Two electrons in H₆⁴⁺, with neighbouring nuclei 0.4 bohr apart

Nuclei of charges 1, 1, 1, 1, 1 and 1 are fixed at the corners ±x, ±y and ±z of a regular octahedron of edge 0.4 bohr. In atomic units and in the continuum, an electron has h = −∇²/2 − Σ Zₖ/rₖ. Bound the lowest level E of H = h₁ + h₂ + 1/r₁₂.

Final and intermediate bounds are rounded outwards (lower ones down, upper ones up). Gaps come from the printed bounds.

1. The united atom. Sharing the kinetic energy and the repulsion as 1/6, 1/6, 1/6, 1/6, 1/6, 1/6 makes H an average of ions of charge 6. Their bare ground state has ⟨r₁₂⟩ = 35/96, so Bazley's projection gives E ≥ −36 + min(96/35, 27/2) = −1164/35 ≥ −33.26.

2. The two lowest levels e₁ and e₂ of h. With K = (κ² − ∇²)/2, each 1/rₖ is K/κ on e^(−κrₖ) and at most K/(2κ) on its K-orthogonal complement (Coulomb Sturmians). In K's inner product their normalized overlap is S = (1 + κd)e^(−κd) at distance d. So h's nth level is at least −κ²/2 if Σ Zₖ + λₙ ≤ 2κ, where λₙ is the nth largest eigenvalue of SₖₗZₗ.
At κ = 4.56, S is at most 0.4558 (d = 0.4) and 0.2714 (d = 0.4√2), and λ₁ is at most the largest row sum:
nuclei 1, 2, 3, 4, 5 and 6: 1 + 4·0.4558 + 0.2714 ≤ 3.095
As 6 + 3.095 ≤ 2·4.56, e₁ ≥ −4.56²/2 ≥ −10.40.
At κ = 3.28, S, rounded up by less than 0.001, is 0.623 and 0.447, and by interlacing λ₂ is at most the largest absolute row sum after subtracting 0.622 from every S:
nuclei 1, 2, 3, 4, 5 and 6: 0.378 + 4·0.001 + 0.176 = 0.558
As 6 + 0.558 ≤ 2·3.28, e₂ ≥ −5.38. Without repulsion, E ≥ −2·10.40 = −20.8.

3. Projecting on the unknown orbital. With Δ = e₂ − e₁, the dipole sum rule limits each coordinate's variance in h's ground state to 1/(2Δ), so ⟨r₁₂⟩ ≤ √(3/Δ) for two electrons in it. Bazley's bound 2e₁ + min(√(Δ/3), Δ) rises with both levels, so their lower bounds may stand in.
E ≥ −2·10.40 + min(√(5.02/3), 5.02) ≥ −19.51.

4. A trial state. Put both electrons in (1 + s)e^(−s) at the centre of charge, with s = 4.5r. Its kinetic energy is (3/14)·4.5², its self-repulsion is (5373/12544)·4.5, and its potential is 4.5·v(s), with v = 1/s − (1/s + 19/14 + 5s/7 + s²/7)e^(−2s).
Charge 6 at distance 0.4√(1/2): s ≤ 1.2728 and v ≥ 0.52816.
So E ≤ (3/7)·4.5² − 9·(6·0.52816) + (5373/12544)·4.5 ≤ −17.91.

Result: −19.51 ≤ E ≤ −17.91. Relative to the trial state's total binding, 17.91, the gaps are 85.7% (united atom), 16.1% (no repulsion) and 8.9% (sum rule). A Gaussian basis gives e₁ ≈ −10.03 and e₂ ≈ −4.35 (uncertified), with which step 3 would give −18.68. Every triplet lies above −10.40 − 5.38 = −15.78, so at least 2.13 above E.

Second case. Nuclei of charges 1, 1, 1, 1, 1 and 1 are fixed at the corners ±x, ±y and ±z of a regular octahedron of edge 0.6 bohr.

1. The united atom. As in the last case.

2. The two lowest levels e₁ and e₂ of h.
At κ = 4.15, S is at most 0.2894 (d = 0.6) and 0.1337 (d = 0.6√2), and λ₁ is at most the largest row sum:
nuclei 1, 2, 3, 4, 5 and 6: 1 + 4·0.2894 + 0.1337 ≤ 2.292
As 6 + 2.292 ≤ 2·4.15, e₁ ≥ −4.15²/2 ≥ −8.62.
At κ = 3.40, S, rounded up by less than 0.001, is 0.396 and 0.217, and by interlacing λ₂ is at most the largest absolute row sum after subtracting 0.395 from every S:
nuclei 1, 2, 3, 4, 5 and 6: 0.605 + 4·0.001 + 0.179 = 0.788
As 6 + 0.788 ≤ 2·3.40, e₂ ≥ −5.78. Without repulsion, E ≥ −2·8.62 = −17.24.

3. Projecting on the unknown orbital.
E ≥ −2·8.62 + min(√(2.84/3), 2.84) ≥ −16.27.

4. A trial state. Put both electrons in (1 + s)e^(−s) at the centre of charge, with s = 3.5r. Its kinetic energy is (3/14)·3.5², its self-repulsion is (5373/12544)·3.5, and its potential is 3.5·v(s), with v = 1/s − (1/s + 19/14 + 5s/7 + s²/7)e^(−2s).
Charge 6 at distance 0.6√(1/2): s ≤ 1.4850 and v ≥ 0.49864.
So E ≤ (3/7)·3.5² − 7·(6·0.49864) + (5373/12544)·3.5 ≤ −14.19.

Result: −16.27 ≤ E ≤ −14.19. Relative to the trial state's total binding, 14.19, the gaps are 134% (united atom), 21.5% (no repulsion) and 14.7% (sum rule). A Gaussian basis gives e₁ ≈ −8.00 and e₂ ≈ −4.12 (uncertified), with which step 3 would give −14.86.